Heat-bath dynamics of the paths of a 4-state Markov chain

A doubly infinite sequence of the letters a, b, c, d is a stationary Markov chain, whose transition matrix is [[2,1,1,1], [4,0,1,0], [2,1,1,1], [0,1,2,2]]/5. At rate 1 each site is redrawn given all the others. Bound the generator's gap Δ in equilibrium.

All bounds are rounded outwards (lower ones down, upper ones up). The percentage width comes from the printed bounds, as does the percentage after “at least”, which is rounded down.

Minus the generator is H = Σhᵢ, with projectors hᵢ = 1 − (conditional average over site i). In each context, with a dot for that site, the odds of a:b:c:d are
2:2:1:0 in a·a c·a
2:0:1:1 in a·b c·b
2:1:1:2 in a·c c·c
2:0:1:2 in a·d c·d
4:0:1:0 in b·a b·b b·c b·d
0:1:1:0 in d·a
0:0:1:1 in d·b
0:1:2:4 in d·c
0:0:1:2 in d·d
The moves connect all fillings of 2 or more sites, so only constants are invariant.

Path coupling gives Δ ≥ κ if a one-site difference between two copies always heals faster, by κ, than it spreads. The same update rule extends to forbidden configurations, so the copies may pass through those. The difference heals at rate 1, and spreads at the total variation by which it shifts a neighbour's law. When the site beyond is a, b, c, d, that is:
difference | left | right | worst total
a/b | 2/5, 0, 2/5, 1/2 | 2/5, 3/10, 1/2, 2/5 | 1
a/c | 1/3, 0, 1/3, 4/7 | 0, 0, 0, 0 | 4/7
a/d | 2/5, 0, 2/5, 2/3 | 2/5, 1/2, 5/14, 2/5 | 7/6
b/c | 1/4, 0, 1/4, 3/14 | 2/5, 3/10, 1/2, 2/5 | 3/4
b/d | 3/20, 0, 3/20, 1/6 | 4/5, 4/5, 4/5, 4/5 | 29/30
c/d | 1/6, 0, 1/6, 1/7 | 2/5, 1/2, 5/14, 2/5 | 2/3
So κ = 1 − 7/6 = −1/6, which fails.

On 2 free sites (in parentheses) between fixed ones, the slowest blocks of H are
d(ba,bc,ca,cc,cd,dc,dd)b: [[294,−84,−210,0,0,0,0], [−336,696,0,−120,0,−240,0], [−210,0,420,−105,−105,0,0], [0,−60,−210,615,−105,−240,0], [0,0,−210,−105,595,0,−280], [0,−60,0,−120,0,390,−210], [0,0,0,0,−140,−210,350]]/420, characteristic polynomial x(x − 2)²(420x⁴ − 1680x³ + 2330x² − 1300x + 231), eigenvalues 0, 0.331, 0.927, 1.07, 1.67, …
d(ba,bc,ca,cc,cd,dc,dd)d: [[147,−42,−105,0,0,0,0], [−168,348,0,−60,0,−120,0], [−105,0,231,−42,−84,0,0], [0,−30,−84,318,−84,−120,0], [0,0,−84,−42,266,0,−140], [0,−30,0,−60,0,230,−140], [0,0,0,0,−70,−70,140]]/210, characteristic polynomial x(x − 2)²(1575x⁴ − 6300x³ + 8735x² − 4870x + 864), eigenvalues 0, 0.330, 0.925, 1.08, 1.67, …

A short certificate, checked exactly, is M = 0.5{h₁,h₂} + 0.5{h₂,h₃} + {h₁,h₃} + ΣᵢΣ_P aᵢ(P) Pᵢ ≥ 0, where h = ΣP, with one projector P for each context:
context | a₁, a₂, a₃ | 1 − Σa
a·a | 0.2, 0.45, 0.12 | 0.23
a·b | 0.2, 0.4, 0.17 | 0.23
a·c | 0.26, 0.31, 0.2 | 0.23
a·d | 0.1, 0.45, 0.22 | 0.23
b·a | 0.05, 0.4, 0.32 | 0.23
b·b, b·d | 0, 0.4, 0.37 | 0.23
b·c | −0.05, 0.6, 0.22 | 0.23
c·a | 0.19, 0.35, 0.23 | 0.23
c·b | 0.1, 0.36, 0.31 | 0.23
c·c | 0.28, 0.25, 0.24 | 0.23
c·d | 0.1, 0.42, 0.25 | 0.23
d·a | 0.35, 0.4, 0.02 | 0.23
d·b | 0.35, 0.55, −0.13 | 0.23
d·c | 0.35, 0.48, −0.06 | 0.23
d·d | 0.2, 0.61, −0.04 | 0.23
The anticommutators have total weight 1 at each distance up to 2, as in H², and farther terms commute and have products ≥ 0. So the translates of M add up to at most H² − 0.23H, and Δ ≥ 0.23.

The transfer matrix on a, b, c, d is [[2,1,1,1], [4,0,1,0], [2,1,1,1], [0,1,2,2]]/5. From (5x + 1)x(5x − 1)(x − 1) = 0 its top eigenvalue is 1, with left vector (46, 20, 29, 25) and right (1, 1, 1, 1). So P(aa) = 23/150, P(ab) = 23/300, P(ac) = 23/300, P(ad) = 23/300, P(ba) = 2/15, P(bc) = 1/30, P(ca) = 29/300, P(cb) = 29/600, P(cc) = 29/600, P(cd) = 29/600, P(db) = 1/24, P(dc) = 1/12, P(dd) = 1/12.

Upper bounds. A test function Σₓe^(ikx)uₓ gives Δ ≤ f/S, its Dirichlet form over its variance, per site. Below, [w] is 1 where the string w occurs and 0 elsewhere. For u = [d] at k = 0, f sums probability × rate × |change|² over one direction of each move that contributes: a(d→a)b 23/1500 × 1/2 × 1; a(d→a)c 23/750 × 1/3 × 1; a(d→a)d 23/750 × 2/5 × 1; a(d→b)c 23/750 × 1/6 × 1; a(d→c)b 23/1500 × 1/4 × 1; a(d→c)c 23/750 × 1/6 × 1; a(d→c)d 23/750 × 1/5 × 1; c(d→a)b 29/3000 × 1/2 × 1; c(d→a)c 29/1500 × 1/3 × 1; c(d→a)d 29/1500 × 2/5 × 1; c(d→b)c 29/1500 × 1/6 × 1; c(d→c)b 29/3000 × 1/4 × 1; c(d→c)c 29/1500 × 1/6 × 1; c(d→c)d 29/1500 × 1/5 × 1; d(d→b)c 1/30 × 1/7 × 1; d(d→c)b 1/60 × 1/2 × 1; d(d→c)c 1/30 × 2/7 × 1; d(d→c)d 1/30 × 1/3 × 1. S is the Fourier sum of the covariances at all distances. The best few distinct bounds from each length of string, with k the best multiple of π/2 or π/3 for each u:
u | mean | covariance at distance 0, 1, … | k | S | f | Δ ≤
[b] | 1/6 | 5/36, −1/36, 1/180 | π | 5/24 | 293/2800 | 0.503
[d] | 5/24 | 95/576, 23/576, 19/2880 | 0 | 905/3456 | 0.116 | 0.443
[a] − [d] | 7/40 | 2693/4800, 207/1600, 47/1600 | 0 | 8561/9600 | 0.389 | 0.437
[b] − [d] | −1/24 | 215/576, 23/576, 43/2880 | 0 | 1685/3456 | 0.2466 | 0.506
[ba] | 2/15 | 26/225, −4/225, 4/1125 | π | 4/25 | 31/300 | 31/48
[dd] | 1/12 | 11/144, 19/720, 23/3600 | 0 | 125/864 | 0.09706 | 0.671
Optimizing u on 2, 3, 4, 5 sites (9, 30, 99, 327 parameters, 0.7 s) gives Δ ≤ 0.357, 0.34348, 0.34310, 0.34307 at k = 0.

Lower bounds. Let εₘ be the least nonzero level of m consecutive terms with the worst fixed boundary. Terms more than 1 apart commute, so their products are ≥ 0, and ‖h‖ ≤ 1. Squaring the block and adding its translates, as Knabe did, then gives Δ ≥ (mεₘ − 1)/(m − 1). Gosset and Mozgunov's weights j(m + 1 − j) on the terms give (25/21)(ε₄ − 1/5) at m = 4. More flexibly, a semidefinite program makes Σᵢⱼhᵢhⱼ/(m − |i − j|) − γΣhᵢ/m + Y⊗1 − 1⊗Y ≥ 0 on the block, where Y acts on the excited states of m − 1 terms, within each class of strings that they connect. Over all translates Y cancels and only distant products are missing, so H² ≥ γH and Δ ≥ γ.
m | largest matrix | εₘ ≥ | that boundary | Knabe | Gosset–Mozgunov | unknowns in Y | γ | seconds
2 | 13 | 0.3304 | d…d | none | none | 40 | 0.202 | 0.1
3 | 43 | 0.3227 | d…d | none | 0.0315 | 598 | 0.3386 | 0.5
4 | 142 | 0.3200 | d…d | 7/75 | 1/7 | 7063 | 0.34267 | 77

What mattered at m = 3. Each version of that inequality is limited by a worst block state (uncertified), whose products at distance 0, 1, … add up to about the best γ, in units of its energy. With Y = 0 it has 41, 51, 8% of its energy on successive terms, whereas Y forces equal shares.
version | % of its energy in the leading contexts | products by distance | γ
Y = 0 | c·d: 25, d·c: 21, d·d: 13, d·a: 11, the rest: 30 | 1.000, −1.017, 0.012 | none
no products beyond distance 1 | c·d: 19, c·c: 14, d·c: 12, a·d: 10, the rest: 45 | 1.000, −0.771 | 0.229
full | c·d: 16, a·d: 14, c·c: 13, a·c: 12, the rest: 45 | 1.000, −0.703, 0.041 | 0.3386

So 0.34267 ≤ Δ ≤ 0.34307, a width of 0.12% of the upper bound. The level ε₄ ≤ 0.3201, with 33, 46, 16, 5% of its energy on successive terms, lies at least 6.5% below Δ: the ends put it inside the bulk gap.